The transverse-field Ising model on a 16-site fragment of the face-centred cubic lattice, at Γ = 3

With Pauli matrices on 16 sites, H = C − Γ Σ Xᵢ and C = Σ J ZᵢZⱼ over 34 bonds:
J = 2 on 6–8, 7–8
J = 1 on 1–6, 2–7, 3–6, 4–9, 4–10, 5–7, 6–9, 6–11, 7–10, 7–12, 9–11, 9–13, 9–15, 10–12, 10–14, 10–16, 13–15, 14–16
J = −1 on 1–3, 1–4, 2–4, 2–5, 3–9, 3–11, 4–6, 4–7, 5–10, 5–12, 11–13, 11–15, 12–14, 12–16
Bound the lowest energy E₀.

Bounds are rounded outwards (lower ones down, upper ones up), and the values g(b) are rounded down before they are summed. Errors come from the printed bounds.

C is least, −20, in 20 configurations, such as {4,6,7,13,14} down, which frustrates 1–4, 2–4, 9–11, 9–15, 10–12, 10–16, 11–13, 12–14. So −20 − 16×3 = −68 ≤ E₀ ≤ −48, the energy with every X = 1. Give each site half of its bonds' energy, of size at most ½Σ|J|. Xᵢ anticommutes with that, so E₀ ≥ −6×√(3² + 1.5²) − 3×√(3² + 2²) − 2×√(3² + 2.5²) − 3×√(3² + 3²) − 2×√(3² + 3.5²) ≥ −60.699. That ignores frustration. Sharing out only 0.85C, and bounding the rest by C's minimum, E₀ ≥ −0.15×20 − 6×√(3² + 1.275²) − 3×√(3² + 1.7²) − 2×√(3² + 2.125²) − 3×√(3² + 2.55²) − 2×√(3² + 2.975²) ≥ −60.518.

No off-diagonal element is positive, so E₀ ≥ min Hψ/ψ over configurations, for any ψ > 0 (Barta). Take ψ = r^(C/2) with r = 0.858. If flipping site i raises C by 2bᵢ, then Hψ/ψ = Σ g(bᵢ) with g(b) = −b/2 − 3×0.858ᵇ, which is at least −4.527 at b = 7, −4.197 at 6, −3.895 at 5, −3.626 at 4, −3.395 at 3, −3.209 at 2, −3.074 at 1, −3 at 0, −2.997 at −1, −3.076 at −2, −3.25 at −3, −3.536 at −4, −3.952 at −5, −4.52 at −6, −5.265 at −7. The worst configuration at 8 of the 21 values of C:
C | configurations | down spins of the worst | Hψ/ψ
−20 | 20 | {4,6,7,13,14} | 2g(7) + 3g(4) + 3g(2) + 8g(1) ≥ −54.151
−18 | 128 | {1,2,3,5,8…13} | 2g(7) + 4g(4) + 2g(2) + 5g(1) + 3g(−1) ≥ −54.337
−16 | 388 | {1,2,3,5,8…12} | 2g(7) + 5g(4) + g(2) + 2g(1) + 6g(−1) ≥ −54.523
−6 | 5248 | {1,2,3,5,8,9,11} | g(7) + 3g(4) + g(3) + 2g(1) + 2g(0) + 6g(−1) + g(−6) ≥ −53.45
0 | 7800 | {1,3,6…11} | g(5) + g(3) + 4g(2) + 2g(1) + g(0) + 4g(−1) + g(−3) + g(−4) + g(−7) ≥ −53.313
8 | 3760 | {4,13,14} | 2g(2) + 4g(1) + 2g(0) + 4g(−1) + g(−2) + g(−4) + 2g(−7) ≥ −53.844
12 | 1540 | {1,2,3,5…12} | 4g(2) + 6g(−1) + g(−2) + 2g(−3) + g(−4) + 2g(−7) ≥ −54.46
20 | 32 | {1,2,3,5,6,7,8,11,12} | 2g(0) + 4g(−1) + 2g(−2) + 4g(−3) + g(−4) + 2g(−5) + g(−6) ≥ −53.1
The other 13 values of C give at least −54.152, so Barta's bound is E₀ ≥ −54.523.

The eigenvector certifies −51.46458 ≤ E₀ ≤ −51.46457. It has mean X ≈ 0.92, and weight ≈ 0.0084 on the 20 minima of C. Optimized Barta and Rayleigh bounds, with sizes counted after symmetry, and errors from that upper end relative to the 3.46457 that it gains below −48:
  log ψ ∝ C (1 parameter): −54.508 (88%) and −51.371 (2.7%)
  a weight per bond (15 parameters, 0.2 s): −53.157 (49%) and −51.399 (1.9%)
  + ZᵢZⱼ at distance 2 (33 parameters, 1 s): −52.084 (18%) and −51.4595 (0.15%)
  + all ZᵢZⱼ (50 parameters, 1 s): −51.938 (14%) and −51.4619 (0.077%)
  + any function of each bᵢ (70 parameters, 5 s): −51.622 (4.5%) and −51.4639 (0.019%)
Minimizing ⟨H⟩ subject only to ⟨O†O⟩ ≥ 0 needs no enumeration. It gives −51.743 (8.0%; 158 moments) with O spanned by 1 and single Paulis and −51.743 (8.0%; 502 moments, 0.1 s) with bond ZZ too.

The two simple lower bounds at other fields, each retuned, with wC shared out among the sites and the rest bounded by C's minimum:
Γ | w | anticommutation ≥ | r | Barta ≥ | E₀ ≤
0.25 | 0.05 | −23.42 | 0.577 | −21.50 | −20.54
1 | 0.3 | −33.52 | 0.724 | −28.40 | −25.94
10 | 1 | −164.40 | 0.9512 | −162.18 | −161.00